Certified bond orders and spin correlations of a C₁₂H₁₂ hydrocarbon with one hexagon in the Pariser–Parr–Pople model

The molecule is C₁₂H₁₂, with the SMILES C=CC=CC=C1C=CC(=C)C=C1. Its 12 carbons, numbered in that order, have one π orbital each, and the 12 bonds are 1–2–…–10, 11–12, 6–12 and 9–11. The Hamiltonian is H = −t Σ hᵢⱼ + U Σ nᵢ↑nᵢ↓ + Σ Vᵢⱼ(nᵢ − 1)(nⱼ − 1), where hᵢⱼ = Σσ (c†ᵢσ cⱼσ + h.c.) hops along a bond. Here t = 2.4 eV and U = 8 eV. The geometry is idealized as flat, with bonds of 1.4 Å, regular rings, radial bonds from the rings and 120° angles in the chains; 1–2–3–4, 2–3–4–5, 3–4–5–6 and 4–5–6–12 are trans. The last sum has each pair of atoms once. At r Å apart, Vᵢⱼ is the screened form U/(2√(1 + 0.6117r²)) rounded to 0.01 eV, which at the shortest distances gives 2.70 eV at 1.40 Å, 1.87 eV at 2.42 Å and 1.66 eV at 2.80 Å.

Consider the lowest state of this finite lattice model with 12 π electrons and total spin S = Sᶻ = 0, or the equal mixture if there are several. We bound its expectation values of 11 local operators X, such as h₁₂, n₁₀↑n₁₀↓ and S₁·S₂. A bond's order is ⟨hᵢⱼ⟩/2.

Bounds are rounded outwards (lower ones down, upper ones up, after a tiny safety margin that can shift even round values). Ratios and percentages come from the printed numbers.

The Hückel levels are ±5.297, ±4.283, ±3.497, ±2.400, ±2.121 and ±0.473 eV, so 12 free electrons close a shell below a gap of 0.946 eV. Atom by atom, the frontier orbitals are (0.40, 0.08, −0.39, −0.16, 0.36, 0.23, −0.16, −0.26, 0.11, 0.53, −0.26, −0.16) at −0.473 eV and (0.40, −0.08, −0.39, 0.16, 0.36, −0.23, −0.16, 0.26, 0.11, −0.53, 0.26, −0.16) at 0.473 eV. A Lanczos vector of spin 0 over 853,776 determinants shows that the lowest singlet has ⟨H⟩ ≤ −22.7909 eV, against −20.6785 eV for the best determinant found, a correlation energy of 2.1124 eV. So that singlet's ⟨X⟩ lies between the least and greatest values over all moments that obey its ceiling on ⟨H⟩, make ⟨A†B⟩ a positive semidefinite matrix, and have ⟨A†Z⟩ = 0 for Z = Σnᵢ − 12 and the total Sᶻ and S⁺. They are also invariant under spin rotations and particle–hole conjugation. A and B run over 1, cᵢσ, nᵢ, nᵢ↑nᵢ↓, cᵢ↑cᵢ↓ and the spins Sᵢ and the families below, together with adjoints, spin-rotated images and i ↔ j.

level | added | moments | ⟨H⟩ ≥ | room under the ceiling | room/correlation energy | seconds for all X
1 | nᵢ↓cᵢ↑ on the 12 atoms | 408 | −25.5857 | 2.7948 | 132% | 2.2
2 | c†ᵢσ cⱼσ′ and cᵢσ cⱼσ′ on the 12 bonds | 882 | −24.5326 | 1.7417 | 82% | 10
3 | Sᶻᵢcⱼ↑ + S⁻ᵢcⱼ↓ on the 12 bonds; nᵢcⱼ↑ on the 12 bonds | 1778 | −23.5472 | 0.7563 | 36% | 50
4 | stationarity conditions, ⟨[H, A†B]⟩ = 0, true of any eigenstate, for A and B of the form cᵢ↑ or nᵢ↓cᵢ↑ | 1910 | −23.5472 | 0.7563 | 36% | 78

Each end of each interval on ⟨X⟩ has its own verified certificate.

X | free electrons | level 1 | level 2 | level 3 | level 4 | trial state
h₁₂ | 1.690 | [−0.27, 2.01] | [0.12, 2.00] | [0.598, 1.936] | [0.598, 1.936] | 1.525
h₂₃ | 1.030 | [−0.49, 1.97] | [−0.18, 1.89] | [0.193, 1.674] | [0.193, 1.674] | 0.909
h₃₄ | 1.427 | [−0.43, 1.99] | [0.01, 1.94] | [0.453, 1.809] | [0.453, 1.809] | 1.302
h₄₅ | 1.188 | [−0.42, 2.00] | [−0.05, 1.93] | [0.342, 1.757] | [0.342, 1.757] | 1.075
h₅₆ | 1.234 | [−0.52, 1.93] | [−0.10, 1.83] | [0.323, 1.652] | [0.323, 1.652] | 1.100
h₁₂ − h₂₃ | 0.660 | [−1.95, 2.33] | [−1.54, 2.04] | [−0.941, 1.640] | [−0.941, 1.640] | 0.616
n₆↑n₆↓ | 0.250 | [0.01, 0.45] | [0.03, 0.39] | [0.079, 0.307] | [0.079, 0.307] | 0.182
n₁₀↑n₁₀↓ | 0.250 | [−0.01, 0.47] | [−0.01, 0.37] | [0.011, 0.253] | [0.011, 0.253] | 0.105
S₁·S₂ | −0.268 | [−0.75, 0.75] | [−0.71, 0.19] | [−0.633, −0.057] | [−0.633, −0.057] | −0.430
S₁·S₃ | 0.000 | [−0.73, 0.73] | [−0.50, 0.59] | [−0.323, 0.463] | [−0.323, 0.463] | 0.085
S₉·S₁₁ | −0.082 | [−0.71, 0.71] | [−0.58, 0.25] | [−0.432, 0.093] | [−0.432, 0.093] | −0.143

No level proves that bond 1–2 has a higher order than 2–3, that the interaction lowers ⟨n₁₀↑n₁₀↓⟩, that the interaction lowers ⟨S₁·S₂⟩, that the spins on atoms 1 and 3 are ferromagnetically correlated or that the interaction lowers ⟨n₆↑n₆↓⟩, as in the trial state. Subtracting level 4's intervals of h₁₂ and h₂₃ would give [−1.076, 1.743], 1.09 times as wide as bounding the difference itself. Stationarity narrows no interval at these digits.

A worse trial state raises the ceiling. At level 3 the interval for h₂₃ then grows like this:

ceiling raised by | room | interval | width/√room
0 | 0.7563 | [0.193, 1.674] | 1.7
0.8 | 1.5563 | [−0.148, 1.865] | 1.6
2 | 2.7563 | [−0.518, 1.979] | 1.5
10 | 10.7563 | [−1.887, 2.001] | 1.2

From the first row to the third, the width goes as the room to the power 0.40.